Weighted clusters for the SU(4) Heisenberg model on a modulated body-centred cubic lattice, J = (0.3, 0.2, 0.3, 1)

SU(4) spins, each with four colours, sit on an infinite body-centred cubic lattice with a periodic pattern of couplings. Its 3D cell has four sites (A, B1, B2, C), and B1(0,−1,0) is B1 shifted by (0,−1,0) cells. Each cell's 16 bonds form four symmetry classes:
class 1, J₁ = 0.3: A–B1, A–B1(0,−1,0), A–B2, A–B2(0,0,1) (making sheets)
class 2, J₂ = 0.2: B1–C, B1–C(0,0,1), B2–C, B2–C(0,−1,0) (making sheets)
class 3, J₃ = 0.3: B1–C(1,0,0), B1–C(1,0,1), B2–C(−1,0,0), B2–C(−1,−1,0) (making sheets)
class 4, J₄ = 1: A–B1(−1,0,0), A–B1(−1,−1,0), A–B2(1,0,0), A–B2(1,0,1) (making sheets)
H = Σ J Pᵢⱼ counts each bond once. Pᵢⱼ swaps two sites' colours. Bound the ground-state energy per site, e.

Bounds are rounded outwards (lower ones down, upper ones up). Gaps and percentages come from the printed numbers.

Let p₁, p₂, p₃, p₄ be the means of ⟨P⟩ over each class. Then e = 0.3 p₁ + 0.2 p₂ + 0.3 p₃ + p₄. The contents of Young diagrams with at most four rows show 4p₄ ≥ −3 on a four-arm star (A, B1(−1,0,0), B2(1,0,0), B1(−1,−1,0), B2(1,0,1)), 2p₁ + 2p₃ + 2p₄ ≥ −3 on a six-arm star (B1, A, A(1,0,0), A(0,1,0), C(1,0,0), A(1,1,0), C(1,0,1)), 2p₂ + 2p₃ + 2p₄ ≥ −3 on a six-arm star (B1, C, A(1,0,0), C(1,0,0), C(0,0,1), A(1,1,0), C(1,0,1)) and 4p₁ + 4p₄ ≥ −3 on an eight-arm star. Multiplying by 0.125, 0.05, 0.1 and 0.05 and summing gives e ≥ −0.9750.

Any state bounds e from above. These repeat a unit along the given cell vectors, perhaps with commuting or disjoint gates on top, so that interval arithmetic can evaluate them on the infinite lattice.
optimized unit | repeated by | e ≤
four unentangled spins | (1,0,0) (0,1,0) (0,0,1) | 10⁻⁶
one 8-site cluster | (1,0,1) (1,0,−1) (0,1,0) | −0.4024
one 8-site cluster joined by four 2-site gates | (1,1,0) (1,0,1) (1,−1,0) | −0.4024

For Anderson's cluster bound, spread one cell's total couplings, 1.2 for p₁, 0.8 for p₂, 1.2 for p₃ and 4 for p₄, over the matching terms in a cluster, to make an operator W. Averaged over its symmetry copies, ⟨W⟩ = 4e in the ground state, so e ≥ λ/4 for its lowest eigenvalue λ. The weights can be tuned, and other terms added with weights that cancel over equivalent places, since neither changes that average. These are four of 28 clusters tried with tuned weights, each the best trade-off of bound and simplicity in its size range, except III, picked as a weaker contrast:
I, B1 with four of its eight neighbours and one further site: B1, A, A(0,1,0), B1(−1,0,0), C, C(0,0,1)
II, a square with four of its 22 neighbours: A, B1, A(0,1,0), B1(−1,0,0), C, C(0,0,1), B1(−1,1,0), B1(−1,−1,0)
III, B1 with four of its eight neighbours and three further sites: B1, A, A(0,1,0), B1(−1,0,0), C, C(0,0,1), B1(0,1,0), B1(0,−1,0)
IV, B1 with four of its eight neighbours and five further sites: B1, A, A(0,1,0), B1(−1,0,0), C, C(0,0,1), B2(1,0,0), B2(1,1,0), B2(1,0,1), B2(1,1,1)

The table has certified lower bounds on e, with the number of free weights in brackets. The gap is from a row's best bound to the best trial state's energy, relative to 0.8524, that state's depth below the infinite-temperature energy 0.45.
cluster | sites | bonds by class | equal weights | tuned weights | added pair terms | added three-site terms | gap | seconds
I | 6 | 2+2+2+2 | −1.2236 | none free | none free | none free | 96% | 0.1
II | 8 | 2+2+2+4 | −1.1558 | −1.0562 (1) | none free | none free | 77% | 0.5
III | 8 | 4+2+2+2 | −1.2259 | −1.1850 (1) | none free | none free | 92% | 0.5
IV | 10 | 2+2+6+6 | −1.0716 | −0.9746 (2) | none free | not run | 67% | 4
On IV, tuned weights close 14% of the gap from −1.0716 and added pair terms none.

Number the sites of IV from 1 to 10. Each row's terms share its weight evenly.
for | terms | equal weight | mean in a ground state of that W | tuned weight
p₁ | 1–2, 1–3 | 1.2 | −0.319 | 1.2
p₂ | 1–5, 1–6 | 0.8 | −0.672 | 0.8
p₃ | 4–5, 4–6 | 0.4 | −0.073 | 1
p₃ | 5–7, 5–8, 6–9, 6–10 | 0.8 | −0.352 | 0.2
p₄ | 2–4, 3–4 | 4/3 | −0.545 | 2.7
p₄ | 2–7, 2–9, 3–8, 3–10 | 8/3 | −0.873 | 1.3
Equal weights let p₄ be −0.873 on 2–7 but −0.545 on the equivalent 2–4. Tuning gives these two terms the weights 0.33 and 1.4, and both means become −0.720 in a mixture of the tuned W's lowest states. For the Young diagrams [3,3,2,2], [3,3,3,1], [4,2,2,2], [4,3,2,1], [5,2,2,1], W's lowest levels are −3.8983, −3.8671, −3.8468, −3.7531, −3.7299, and no other sector goes below the least of them. With these rounded weights, interval Cholesky factorization proves W ≥ −3.8983, so e ≥ −0.9746.

So −0.9746 ≤ e ≤ −0.4024, which is 0.4024 to 0.9746 below the unentangled state's 0.
uncertified mean | optimum of cluster IV | best trial state | difference × coefficient in e
p₁ | −0.2019 | 0.2500 | 0.1356
p₂ | −0.7326 | 0.2500 | 0.1965
p₃ | −0.1597 | −0.3801 | −0.0661
p₄ | −0.7196 | −0.4134 | 0.3062
The last column adds up to 0.5722, which is cluster IV's gap.

Retuning cluster II, without added terms, at other values of J₂ gives these bounds, beside its uncertified means:
J₂ | e ≥ | p₁ | p₂ | p₃ | p₄
−0.4 | −1.4023 | −0.51 | 0.96 | −0.38 | −0.76
−0.2 | −1.2148 | −0.57 | 0.91 | −0.38 | −0.75
0 | −1.0528 | −0.69 | 0.44 | −0.56 | −0.68
0.4 | −1.2315 | −0.02 | −0.92 | −0.05 | −0.84
0.6 | −1.4202 | 0.06 | −0.96 | −0.04 | −0.85
1 | −1.8095 | 0.14 | −0.98 | −0.05 | −0.85